Smearing bounds for an electron gas

Point charges Z fill space on a rigid background of charge density −3/(4πr_s³), with Coulomb forces, in Hartree units. We bound the ground-state energy per particle, ε, at r_s = 0.6, 4, 30 and 150.

Species | Fixed share | Z | Principal masses | Statistics
A | 1 | 1 | 1, 1, 20 | Fermi, eight flavours

Bounds are rounded outwards (lower ones down, upper ones up). Gaps come from the printed numbers.

Following Lieb and Narnhofer, smear each charge over a radius R, with a share Q(y) of it within yR. By Newton's theorem that lowers the repulsion, and with the self-energies Z²α/R added the electrostatic energy is positive. Here α = (1 + ∫₀¹Q²/y² dy)/2. The background costs ZβR²/(2r_s³) more, with β = ∫₀¹y² dQ. The best R = r_s∛(Zα/β) bounds the potential energy by −cZ^(5/3)/r_s, where c = (3/2)∛(α²β).

(a) The density ∝ (1 + 3y³)(1 − y²)/y² has Q = (12/11)y − (4/11)y³ + (9/11)y⁴ − (6/11)y⁶, so Q²/y² = 144/121 − (96/121)y² + (216/121)y³ + (16/121)y⁴ − (216/121)y⁵ + (81/121)y⁶ + (48/121)y⁷ − (108/121)y⁸ + (36/121)y¹⁰. Then 2α = 1 + 144/121 − 32/121 + 54/121 + 16/605 − 36/121 + 81/847 + 6/121 − 12/121 + 36/1331 = 101272/46585, and β = 4/11 − 12/55 + 6/11 − 9/22 = 31/110. So ∛(α/β) = 1.568 and c ≤ 1.0397.

(b) The density ∝ y³(1 + 5y)(1 − y⁶) has Q = (182/451)y⁶ + (780/451)y⁷ − (91/451)y¹² − (420/451)y¹³, so Q²/y² = (33124/203401)y¹⁰ + (283920/203401)y¹¹ + (608400/203401)y¹² − (33124/203401)y¹⁶ − (294840/203401)y¹⁷ − (655200/203401)y¹⁸ + (8281/203401)y²² + (76440/203401)y²³ + (176400/203401)y²⁴. Then 2α = 1 + 33124/2237411 + 23660/203401 + 46800/203401 − 33124/3457817 − 16380/203401 − 655200/3864619 + 8281/4678223 + 3185/203401 + 7056/203401 = 19176232439/16621726319, and β = 273/902 + 1820/1353 − 78/451 − 364/451 = 1807/2706. So ∛(α/β) = 0.9524 and c ≤ 0.9086.

(c) The density ∝ y²(1 + 4y³) has Q = (2/7)y⁵ + (5/7)y⁸, so Q²/y² = (4/49)y⁸ + (20/49)y¹¹ + (25/49)y¹⁴. Then 2α = 1 + 4/441 + 5/147 + 5/147 = 475/441, and β = 10/49 + 4/7 = 38/49. So ∛(α/β) = 0.8855 and c ≤ 0.9123.

The uniform ball has α = β = 3/5 and c = 9/10, the best of these. Ideal Fermi seas, with the masses' geometric mean, bound the kinetic energy by 0.16154/r_s². From above, fermions take the best of a Fermi sea, a polarized one and a polarized determinant of Gaussians on a bcc lattice.

r_s | 0.6 | 4 | 30 | 150
ε ≥, (a) | −1.285 | −0.2499 | −0.03448 | −0.006925
ε ≥, (b) | −1.066 | −0.2171 | −0.03011 | −0.006051
ε ≥, (c) | −1.072 | −0.2180 | −0.03024 | −0.006075
ε ≥, uniform balls | −1.052 | −0.2150 | −0.02983 | −0.005993
ε ≤ | 0.046 (sea) | −0.0805 (polarized) | −0.02232 (crystal) | −0.005296 (crystal)
best gap/(0.9/r_s) | 73% | 60% | 25% | 12%